A wire network of five cells at flux 1/6 per square

· 1 · ·
2 3 4 5
· 3 · ·

Equal digits mark the unit squares of one cell, and thin wires follow the cells' outlines. With f = 1/6 flux quanta per square, bound the lowest eigenvalue λ of (−i d/ds − a)², where a is the vector potential along a wire and junctions are Kirchhoff. In a superconductor, λ sets the Little–Parks shift of Tc.

Bounds are rounded outwards (lower ones down, upper ones up). Percentages come from the printed bounds.

From the picture's lower left corner, the junctions are at A(1, 2), B(2, 2), C(3, 2), D(1, 1), E(2, 1), F(3, 1). A ring of length P whose flux is δ from an integer costs at least (2πδ/P)². Share out each wire's kinetic energy among rings:

cells enclosed | wires | P | flux | level | share | share×level ≥
1 | AB AB′ | 4 | 1/6 | π²/144 | 2/3 | 0.0456
2 | AD AD′ | 4 | 1/6 | π²/144 | 2/3 | 0.0456
4 | BC BE CF EF | 4 | 1/6 | π²/144 | 1/6 | 0.0114
5 | CF CF′ | 4 | 1/6 | π²/144 | 2/3 | 0.0456
1, 3 | AB′ AD BE DE | 8 | 1/2 | π²/64 | 1/6 | 0.0257
2, 3 | AB AD′ BE DE | 8 | 1/2 | π²/64 | 1/6 | 0.0257
3, 4 | AB AD BC CF DE EF | 8 | 1/2 | π²/64 | 1/6 | 0.0257
4, 5 | BC BE CF′ EF | 6 | 1/3 | π²/81 | 1/3 | 0.0406
1, 2, 3 | AB′ AD′ BE DE | 10 | 2/3 | π²/225 | 1/6 | 0.0073

No wire's shares may exceed 1 in all, and each wire collects share×level from every ring through it. The phase θ is for later.

wire | cells beside it | ℓ | θ = 2πf∫x dy | share used | cost per probability
AB | 1, 3 | 1 | 0 | 1 | 0.0456 + 0.0257 + 0.0257 = 0.0970
AB′ | 1 | 3 | −π/3 | 1 | 0.0456 + 0.0257 + 0.0073 = 0.0786
AD | 2, 3 | 1 | −π/3 | 1 | 0.0456 + 0.0257 + 0.0257 = 0.0970
AD′ | 2 | 3 | 0 | 1 | 0.0456 + 0.0257 + 0.0073 = 0.0786
BC | 4 | 1 | 0 | 2/3 | 0.0114 + 0.0257 + 0.0406 = 0.0777
BE | 3, 4 | 1 | −2π/3 | 1 | 0.0114 + 0.0257 + 0.0257 + 0.0406 + 0.0073 = 0.1107
CF | 4, 5 | 1 | −π | 1 | 0.0114 + 0.0456 + 0.0257 = 0.0827
CF′ | 5 | 3 | −4π/3 | 1 | 0.0456 + 0.0406 = 0.0862
DE | 3 | 3 | π/3 | 2/3 | 0.0257 + 0.0257 + 0.0257 + 0.0073 = 0.0844
EF | 4 | 1 | 0 | 2/3 | 0.0114 + 0.0257 + 0.0406 = 0.0777

The cheapest wire bounds the whole, so λ ≥ 0.0777, set by BC and EF. From above, London's trial state has constant modulus. If its phase winds (0, 0, 0, 0, 0) times around the cells, its loop currents 2πj obey Kirchhoff's equations, with lengths as resistances and winding − flux as the source:

4j₁ − j₃ = −1/6
4j₂ − j₃ = −1/6
−j₁ − j₂ + 6j₃ − j₄ = −1/3
−j₃ + 4j₄ − j₅ = −1/6
−j₄ + 4j₅ = −1/6

Thus j ≈ (−0.06423, −0.06423, −0.09023, −0.07962, −0.06157), and Σj×(right side) ≈ 0.07502. Times 4π², over the total length 18, this gives λ ≤ 0.1646. The windings (0, 0, 1, 0, 0) give the next-lowest value, 0.1879.

Solving on each wire gives an exact count. The levels below k² number Σ⌊kℓ/π⌋ plus the negative pivots of the Hermitian matrix with diagonal Σ cot kℓ and off-diagonals −Σexp(iθ)/sin kℓ.

Here every kℓ is below π, so only the pivots count.

k | pivots, A to F | count
0.38 | 5.93, 6.04, 4.26, 0.699, 3.54, 0.0019 | 0
0.3801 | 5.92, 6.04, 4.26, 0.698, 3.53, −0.0014 | 1

The count gives 0.144400 ≤ λ ≤ 0.144477. The rings reach 54% of that upper bound, and London's exceeds it by 14%.

The three methods at this and other fields:

flux f | rings' bound, best shares | λ | London's bound | windings
1/12 | 0.0273 | 0.0406 to 0.0407 | 0.0412 | (0, 0, 0, 0, 0)
1/6 | 0.0809 | 0.144400 to 0.144477 | 0.165 | (0, 0, 0, 0, 0)
1/4 | 0.116 | 0.185 to 0.186 | 0.196 | (0, 0, 1, 0, 0)
1/3 | 0.0937 | 0.237 to 0.238 | 0.286 | (0, 0, 1, 0, 0)
5/12 | 0.0490 | 0.289 to 0.290 | 0.423 | (0, 0, 1, 1, 0)
1/2 | 0.154 | 0.309 to 0.310 | 0.498 | (0, 1, 1, 0, 1)